Certified bond orders and spin correlations of the cyclopropenyl radical in the Hubbard model

The molecule is C₃H₃, with the SMILES [CH]1C=C1. Its three carbons, numbered in that order, have one π orbital each, and the three bonds are 1–2–3 and 1–3. The Hamiltonian is H = −t Σ hᵢⱼ + U Σ nᵢ↑nᵢ↓, where hᵢⱼ = Σσ (c†ᵢσ cⱼσ + h.c.) hops along a bond. Here t = 1 and U = 2, so energies are in units of t.

Consider the lowest state of this finite lattice model with three π electrons and total spin S = Sᶻ = 1/2, or the equal mixture if there are several. We bound its expectation values of three local operators X, such as h₁₂, n₁↑n₁↓ and S₁·S₂. A bond's order is ⟨hᵢⱼ⟩/2.

Bounds are rounded outwards (lower ones down, upper ones up, after a tiny safety margin that can shift even round values). Ratios and percentages come from the printed numbers.

The Hückel levels are −2 and 1 (twice), so three free electrons leave an open shell, with one in the two orbitals at 1. A numerical eigenvector of spin 1/2 over nine determinants shows that the lowest doublet has ⟨H⟩ ≤ −1.9094, against −1.7694 for the best determinant found, a correlation energy of 0.1400. So that doublet's ⟨X⟩ lies between the least and greatest values over all moments that obey its ceiling on ⟨H⟩, make ⟨A†B⟩ a positive semidefinite matrix, and have ⟨A†Z⟩ = 0 for Z = Σnᵢ − 3 and the total Sᶻ − 1/2 and S⁺. Operators that lead to an impossible sector are set to annihilate the state. They are also invariant under the six permutations of the atoms that preserve H. A and B run over 1, cᵢσ, nᵢ, nᵢ↑nᵢ↓, cᵢ↑cᵢ↓ and the spins Sᵢ and the families below, together with adjoints, spin-rotated images and i ↔ j.

level | added | moments | ⟨H⟩ ≥ | room under the ceiling | room/correlation energy | seconds for all X
1 | nᵢ↓cᵢ↑ on the 3 atoms | 17 | −2.0001 | 0.0907 | 65% | 0.2
2 | Sᶻᵢcⱼ↑ + S⁻ᵢcⱼ↓ on the 3 bonds | 26 | −1.9267 | 0.0173 | 12% | 0.3
3 | c†c and cc on all 3 pairs (the D, Q and G conditions) | 30 | −1.9096 | 0.0002 | 0.14% | 0.5
4 | stationarity conditions, ⟨[H, A†B]⟩ = 0, true of any eigenstate, for A and B of the form cᵢ↑ or nᵢ↓cᵢ↑ | 30 | −1.9096 | 0.0002 | 0.14% | 0.6

Each end of each interval on ⟨X⟩ has its own verified certificate.

X | level 1 | level 2 | level 3 | level 4 | symmetry-averaged trial state
h₁₂ | [0.75, 0.98] | [0.868, 0.953] | [0.9136, 0.9207] | [0.9170, 0.9177] | 0.9171
n₁↑n₁↓ | [0.061, 0.169] | [0.116, 0.159] | [0.1385, 0.1421] | [0.1403, 0.1406] | 0.1403
S₁·S₂ | [−0.205, −0.123] | [−0.163, −0.131] | [−0.1461, −0.1434] | [−0.1448, −0.1445] | −0.1448

A worse trial state raises the ceiling. At level 3 the interval for h₁₂ then grows like this:

ceiling raised by | room | interval | width/√room
0 | 0.0002 | [0.9136, 0.9207] | 0.50
0.0001 | 0.0003 | [0.9122, 0.9219] | 0.56
0.0004 | 0.0006 | [0.9095, 0.9244] | 0.61
0.002 | 0.0022 | [0.9015, 0.9315] | 0.64

From the first row to the third, the width goes as the room to the power 0.67.